Flux 0 or π in the attractive Hubbard model on the zigzag ladder

Spin-½ electrons move on an infinite one-dimensional lattice. The bonds are of two types:
  α (first neighbours): j–(j+1), with t = 1
  β (second neighbours): j–(j+2), with t = 0.8
Each site has four bonds.

  H = −Σ_bonds t T_ij + Σ_sites U d_i,

with T_ij = Σ_σ (c†_iσ c_jσ + h.c.), n_i = n_i↑ + n_i↓ and d_i = n_i↑ n_i↓. Here U = −8. In a second model t has the opposite sign on j–(j+1) and j–(j+2), in every cell. Which has the lower ground-state energy per site e, at n = 1/3, 1/2, 1, 4/3 and 3/2 electrons per site?

Bounds are rounded outwards (lower ones down, upper ones up), and a tiny safety margin can shift even round values. Gaps come from the printed numbers.

Only the product of signs around a ring matters. The mean diagonal element of the k-th power of the matrix −t_ij sums closed walks of k steps. For k = 2 to 5 it is 3.28, −4.8, 23.8176 and −62.72 in the first model, and 3.28, 4.8, 23.8176 and 62.72 in the second, so rings of three sites tell them apart.

Lower bounds come from Anderson's argument. In a symmetry-averaged state equivalent terms have equal means, so one cell of H − μ Σ n_i has the same mean as any cluster operator h with the same total coefficient for each type of term. That mean is at least the lowest level of h over all particle numbers. In the second model the symmetries may change signs of c, so within a type a hopping on a reversed bond counts with a minus sign. The coefficients are optimized on the sites 0 1 2 3, and then on 0 1 2 3 4 5 6 7, there with T_ij and S_i·S_j allowed on further pairs (S_i the spin at i), in 11 s a point. Upper bounds are from matrix-product states of bond dimension up to 56. The gap between the two is given relative to the energy that the upper bound gains over uncorrelated sites, filled at random so as to minimize just the on-site terms.

For the first model at n = 1, with sites numbered from 1 as listed, the coefficients on four sites, at μ = −3.55, round to
  h = −0.62(T_12 + T_34)/2 − 0.38 T_23 − 0.8(T_13 + T_24)/2 − 0.89(d_1 + d_4)/2 − 7.11(d_2 + d_3)/2 + 0.31(n_1 + n_4)/2 + 3.24(n_2 + n_3)/2.
With 0, 1, 2, … electrons the lowest levels are about 0.00, −0.20, −0.99, −0.92, −1.158, −0.97, −1.150, −0.83, −0.90. The proved minimum gives e ≥ −1.1583 − 3.55 = −4.7083.

For the second, the coefficients on four sites, at μ = −4.15, round to
  h = 0.62(T_12 + T_34)/2 + 0.38 T_23 + 0.8(T_13 + T_24)/2 − 0.89(d_1 + d_4)/2 − 7.11(d_2 + d_3)/2 + 0.43(n_1 + n_4)/2 + 3.72(n_2 + n_3)/2.
The levels are about 0.00, −0.01, −0.40, −0.30, −0.558, −0.39, −0.544, 0.18, 0.30. The proved minimum gives e ≥ −0.5583 − 4.15 = −4.7083.

The table's other lower bounds, including all those on 8 sites, come from separate certificates that are not shown. Unless stated otherwise, what follows uses the better lower bound in each row.
n | model | lower bound, 4 sites | lower bound, 8 sites | upper bound | uncorrelated sites | gap
1/3 | first | −1.8124 | −1.6800 | −1.6581 | −1.3333 | 6.7%
1/3 | second | −1.6111 | −1.5249 | −1.5185 | −1.3333 | 3.5%
1/2 | first | −2.7184 | −2.4685 | −2.4306 | −2.0000 | 8.8%
1/2 | second | −2.4164 | −2.2764 | −2.2655 | −2.0000 | 4.1%
1 | first | −4.7083 | −4.4619 | −4.4395 | −4.0000 | 5.1%
1 | second | −4.7083 | −4.4619 | −4.4395 | −4.0000 | 5.1%
4/3 | first | −5.8538 | −5.6825 | −5.6688 | −5.3333 | 4.1%
4/3 | second | −6.0717 | −5.8366 | −5.8076 | −5.3333 | 6.1%
3/2 | first | −6.4164 | −6.2764 | −6.2655 | −6.0000 | 4.1%
3/2 | second | −6.7184 | −6.4685 | −6.4306 | −6.0000 | 8.8%

The second energy minus the first lies, at
  n = 1/3: between −1.5249 + 1.6581 = 0.1332 and −1.5185 + 1.6800 = 0.1615, so the first model is lower.
  n = 1/2: between −2.2764 + 2.4306 = 0.1542 and −2.2655 + 2.4685 = 0.203, so the first model is lower.
  n = 1: between −4.4619 + 4.4395 = −0.0224 and −4.4395 + 4.4619 = 0.0224, so these bounds do not decide. The energies are in fact equal: up to signs of c the second model reverses every t, and so does particle–hole conjugation.
  n = 4/3: between −5.8366 + 5.6688 = −0.1678 and −5.8076 + 5.6825 = −0.1251, so the second model is lower.
  n = 3/2: between −6.4685 + 6.2655 = −0.203 and −6.4306 + 6.2764 = −0.1542, so the second model is lower.
The 4-site bounds already decide n = 1/3, 1/2 and 3/2. By continuity the two energies cross between n = 1/2 and 4/3.